A wire network of eight cells at flux 1/5 per square

· 1 2 3 ·
· 4 5 · ·
6 4 7 7 8

Equal digits mark the unit squares of one cell, and thin wires follow the cells' outlines. With f = 1/5 flux quanta per square, bound the lowest eigenvalue λ of (−i d/ds − a)², where a is the vector potential along a wire and junctions are Kirchhoff. In a superconductor, λ sets the Little–Parks shift of Tc.

Bounds are rounded outwards (lower ones down, upper ones up). Percentages come from the printed bounds.

From the picture's lower left corner, the junctions are at A(2, 3), B(3, 3), C(1, 2), D(2, 2), E(3, 2), F(1, 1), G(2, 1), H(3, 1), I(4, 1), J(1, 0), K(2, 0), L(4, 0). A ring of length P whose flux is δ from an integer costs at least (2πδ/P)². Share out each wire's kinetic energy among rings:

cells enclosed | wires | P | flux | level | share | share×level ≥
3 | BE BE′ | 4 | 1/5 | π²/100 | 1/2 | 0.0493
4 | CD CF DG FJ GK JK | 6 | 2/5 | 4π²/225 | 1/4 | 0.0438
6 | FJ FJ′ | 4 | 1/5 | π²/100 | 1/2 | 0.0493
7 | GH GK HI IL KL | 6 | 2/5 | 4π²/225 | 1/4 | 0.0438
8 | IL IL′ | 4 | 1/5 | π²/100 | 1/2 | 0.0493
1, 2 | AB AC BE CD DE | 6 | 2/5 | 4π²/225 | 1/4 | 0.0438
2, 5 | AB AD BE DG EH GH | 6 | 2/5 | 4π²/225 | 1/4 | 0.0438
4, 6 | CD CF DG FJ′ GK JK | 8 | 3/5 | π²/100 | 1/4 | 0.0246
7, 8 | GH GK HI IL′ KL | 8 | 3/5 | π²/100 | 1/4 | 0.0246
1, 2, 3 | AB AC BE′ CD DE | 8 | 3/5 | π²/100 | 1/4 | 0.0246
2, 3, 5 | AB AD BE′ DG EH GH | 8 | 3/5 | π²/100 | 1/4 | 0.0246
1, 4, 5, 6, 7 | AC AD CF DE EH FJ′ HI IL JK KL | 14 | 7/5 | 4π²/1225 | 1/4 | 0.0080
1, 4, 5, 7, 8 | AC AD CF DE EH FJ HI IL′ JK KL | 14 | 7/5 | 4π²/1225 | 1/4 | 0.0080

No wire's shares may exceed 1 in all, and each wire collects share×level from every ring through it. The phase θ is for later.

wire | cells beside it | ℓ | θ = 2πf∫x dy | share used | cost per probability
AB | 2 | 1 | 0 | 1 | 0.0438 + 0.0438 + 0.0246 + 0.0246 = 0.1368
AC | 1 | 2 | −2π/5 | 1 | 0.0438 + 0.0246 + 0.0080 + 0.0080 = 0.0844
AD | 1, 2 | 1 | −4π/5 | 1 | 0.0438 + 0.0246 + 0.0080 + 0.0080 = 0.0844
BE | 2, 3 | 1 | −6π/5 | 1 | 0.0493 + 0.0438 + 0.0438 = 0.1369
BE′ | 3 | 3 | −8π/5 | 1 | 0.0493 + 0.0246 + 0.0246 = 0.0985
CD | 1, 4 | 1 | 0 | 1 | 0.0438 + 0.0438 + 0.0246 + 0.0246 = 0.1368
CF | 4 | 1 | −2π/5 | 1 | 0.0438 + 0.0246 + 0.0080 + 0.0080 = 0.0844
DE | 2, 5 | 1 | 0 | 1 | 0.0438 + 0.0246 + 0.0080 + 0.0080 = 0.0844
DG | 4, 5 | 1 | −4π/5 | 1 | 0.0438 + 0.0438 + 0.0246 + 0.0246 = 0.1368
EH | 5 | 1 | −6π/5 | 1 | 0.0438 + 0.0246 + 0.0080 + 0.0080 = 0.0844
FJ | 4, 6 | 1 | −2π/5 | 1 | 0.0438 + 0.0493 + 0.0080 = 0.1011
FJ′ | 6 | 3 | 0 | 1 | 0.0493 + 0.0246 + 0.0080 = 0.0819
GH | 5, 7 | 1 | 0 | 1 | 0.0438 + 0.0438 + 0.0246 + 0.0246 = 0.1368
GK | 4, 7 | 1 | −4π/5 | 1 | 0.0438 + 0.0438 + 0.0246 + 0.0246 = 0.1368
HI | 7 | 1 | 0 | 1 | 0.0438 + 0.0246 + 0.0080 + 0.0080 = 0.0844
IL | 7, 8 | 1 | −8π/5 | 1 | 0.0438 + 0.0493 + 0.0080 = 0.1011
IL′ | 8 | 3 | −2π | 1 | 0.0493 + 0.0246 + 0.0080 = 0.0819
JK | 4 | 1 | 0 | 1 | 0.0438 + 0.0246 + 0.0080 + 0.0080 = 0.0844
KL | 7 | 2 | 0 | 1 | 0.0438 + 0.0246 + 0.0080 + 0.0080 = 0.0844

The cheapest wire bounds the whole, so λ ≥ 0.0819, set by FJ′ and IL′. From above, London's trial state has constant modulus. If its phase winds (0, 0, 0, 1, 0, 0, 0, 0) times around the cells, its loop currents 2πj obey Kirchhoff's equations, with lengths as resistances and winding − flux as the source:

4j₁ − j₂ − j₄ = −1/5
−j₁ + 4j₂ − j₃ − j₅ = −1/5
−j₂ + 4j₃ = −1/5
−j₁ + 6j₄ − j₅ − j₆ − j₇ = 1 − 2/5
−j₂ − j₄ + 4j₅ − j₇ = −1/5
−j₄ + 4j₆ = −1/5
−j₄ − j₅ + 6j₇ − j₈ = −2/5
−j₇ + 4j₈ = −1/5

Thus j ≈ (−0.0624, −0.1055, −0.0764, 0.0559, −0.0831, −0.0360, −0.0830, −0.0707), and Σj×(right side) ≈ 0.1536. Times 4π², over the total length 27, this gives λ ≤ 0.2246. The windings (0, 0, 0, 0, 0, 0, 1, 0) give the next-lowest value, 0.2608.

Solving on each wire gives an exact count. The levels below k² number Σ⌊kℓ/π⌋ plus the negative pivots of the Hermitian matrix with diagonal Σ cot kℓ and off-diagonals −Σexp(iθ)/sin kℓ.

Here every kℓ is below π, so only the pivots count.

k | pivots, A to L | count
0.4342 | 5.16, 3.49, 4.72, 5.61, 3.35, 2.98, 4.99, 3.62, 3.03, 1.65, 1.20, 0.00029 | 0
0.4343 | 5.16, 3.49, 4.72, 5.61, 3.34, 2.98, 4.99, 3.62, 3.03, 1.65, 1.20, −0.0023 | 1

The count gives 0.188529 ≤ λ ≤ 0.188617. The rings reach 43% of that upper bound, and London's exceeds it by 19%.

The three methods at this and other fields:

flux f | rings' bound, best shares | λ | London's bound | windings
1/16 | 0.0206 | 0.0350 to 0.0351 | 0.0353 | (0, 0, 0, 0, 0, 0, 0, 0)
1/8 | 0.0607 | 0.124 to 0.125 | 0.142 | (0, 0, 0, 0, 0, 0, 0, 0)
3/16 | 0.0869 | 0.173 to 0.174 | 0.209 | (0, 0, 0, 1, 0, 0, 0, 0)
1/5 | 0.0838 | 0.188529 to 0.188617 | 0.225 | (0, 0, 0, 1, 0, 0, 0, 0)
1/4 | 0.115 | 0.222 to 0.223 | 0.264 | (0, 0, 0, 1, 0, 0, 1, 0)
3/8 | 0.0986 | 0.249 to 0.250 | 0.313 | (0, 1, 0, 1, 0, 0, 1, 0)
1/2 | 0.126 | 0.312 to 0.313 | 0.468 | (0, 1, 0, 1, 0, 1, 1, 1)